Zero-point energy of ¹¹⁵In₂⁺ from local energies

The ²Σ⁺ state of ¹¹⁵In₂⁺, not rotating and with electron spin ignored, is modelled in cm⁻¹ on the whole line by

H = −0.1831 d²/dx² + V, V = 4729y² − 130y³ + 650y⁴, y = 1 − e⁻ˣ < 1.

Here x = 0.79(r − 3.694) for a bond length r in Å, and the reduced mass 57.452 u gives the kinetic coefficient K = 0.1831. V was fitted to B3LYP/def2-TZVPP energies from 3.33 to 4.22 Å (rms error 0.06 cm⁻¹ about its unrounded minimum) and made to keep a single well outside that range; the rounded numbers define H.

Enclose the lowest eigenvalue E₀, and test the spectroscopic formulas for ¹¹⁵In₂⁺ against it. All claims are about this model, not about experiment.

Bounds, including any figure marked "at least", are rounded outwards (lower ones down, upper ones up). Slacks and percentages come from the printed numbers.

Expanding, V = 4729(x² − 1.027x³ + 0.762x⁴ + …). Perturbation theory then gives levels Y₀₀ + ωₑ(v + ½) − ωₑxₑ(v + ½)², with ωₑ = 2√(0.1831·4729) = 58.8516746, ωₑxₑ = 0.1531590 and Dunham's constant Y₀₀ = 0.0100366.

A Morse curve D(y − η)² has levels (2v + 1)√(KD)(1 − η) − K(v + ½)². With D = 4726.1 and η = 3.8×10⁻⁵, V minus that curve is about −6.824×10⁻⁶ + 0.3592y + 2.9y² − 130y³ + 650y⁴, which is at least −0.0051 (lowest at y = 0.123). So

E₀ ≥ √(0.1831·4726.1)·0.999962 − 0.1831/4 − 0.0051 ≥ 29.364.

For A = d/dx + W(y), H = K A†A + U with U = V − KW² + K(1 − y)dW/dy, so E₀ ≥ min U. A linear W repeats the Morse comparison. A term wy² in W would cancel the −130y³ at w ≈ −2.21, and keeps U bounded below for |w| < √(650/0.1831) = 59.6. Take

W = −0.5137 + 160.78y − 2.2y²,
U ≈ 29.3905 + 0.0009836y − 3.781y² − 0.4692y³ + 649.1y⁴.

U has minima 29.3850 at y = −0.054 and 29.3850 at y = 0.054, so E₀ ≥ 29.384. That removes 60% of the Morse bound's slack. It is still 0.014 under the best upper bound below, 29.39751172. In an uncertified grid solution the discarded K⟨A†A⟩ accounts for 1.5×10⁻⁵ cm⁻¹, and the rest is the mean of U above the bound.

From above, take φ = exp(−160.48x − 161e⁻ˣ). Integrating by parts, 322⟨yⁿ⁺¹⟩ = (1.04 − n)⟨yⁿ⟩ + n⟨yⁿ⁻¹⟩, so ⟨y⟩ = 0.003230, ⟨y²⟩ = 0.00310599128, ⟨y³⟩ = 1.0801×10⁻⁵ and ⟨y⁴⟩ = 2.88721×10⁻⁵. The kinetic energy is 0.1831·160.48/2, and

E₀ ≤ ⟨H⟩ ≈ 14.6919440 + 14.6882328 − 0.0014041 + 0.0187668, at most 29.397540.

The local energy Hφ/φ ≈ 29.4296 + 1.179y − 17.14y² − 130y³ + 650y⁴ has variance σ² = 0.0050664. Also V ≥ 4730y² − 0.2, which puts E₁ above 87.67. Temple's inequality, E₀ ≥ ⟨H⟩ − σ²/(E₁ − ⟨H⟩), then lowers ⟨H⟩ by 0.0050664/(87.67 − 29.397540) ≈ 0.0000869, to E₀ ≥ 29.397452.

Now multiply φ by a polynomial F(y). Any positive ψ gives Barta's bound E₀ ≥ min Hψ/ψ, which is the factorization with W = −ψ′/ψ; a linear program chooses F for it. Temple's bound uses the F of lowest energy (Ritz's). Each slack is the distance below 29.39751172, relative to the anharmonic shift |E₀ − ωₑ/2| = 0.0283.

degree ≤ | Barta | slack | Temple | slack | Ritz (upper) | time
0 | 28.979 | 1480% | 29.397452 | 0.21% | 29.397540 | 200 ms
2 | 29.357 | 143% | 29.397451 | 0.21% | 29.397537 | 400 ms
4 | 29.386 | 41% | 29.39751157 | 0.00053% | 29.39751175 | 500 ms
6 | 29.39732 | 0.68% | 29.39751171 | 3.5×10⁻⁵% | 29.39751172 | 700 ms
8 | 29.3975046 | 0.025% | 29.39751171 | 3.5×10⁻⁵% | 29.39751172 | 2.1 s

Barta's certificate for degree ≤ 4 is F = 1 − 0.00622y + 0.103y² + 0.81y³ + 0.33y⁴. Its local energy dips to 29.3862 at y = −0.056 and 29.3864 at y = 0.055, while φ has an rms width of 0.056 in y. Sturm's theorem shows that neither F nor (H − 29.386)(Fφ)/φ has a root with y ≤ 1.

Barta's bound passes Temple's for φ alone at degree 8. For ¹¹⁵In₂⁺ the best enclosure is 29.39751171 ≤ E₀ ≤ 29.39751172 cm⁻¹. Hence ωₑ/2 = 29.4258 is too high by at least 0.028, ωₑ/2 − ωₑxₑ/4 = 29.38755 is too low by at least 0.0099 and ωₑ/2 − ωₑxₑ/4 + Y₀₀ = 29.3975842 is too high by at least 7.2×10⁻⁵.

Gaps and ratios use the printed bounds unless stated. Intermediate decimals and uncertified values are each rounded from full precision, but the tested formulas use the printed constants. The final lower bound is the table's at degree 6, and the worked certificates are lower rungs.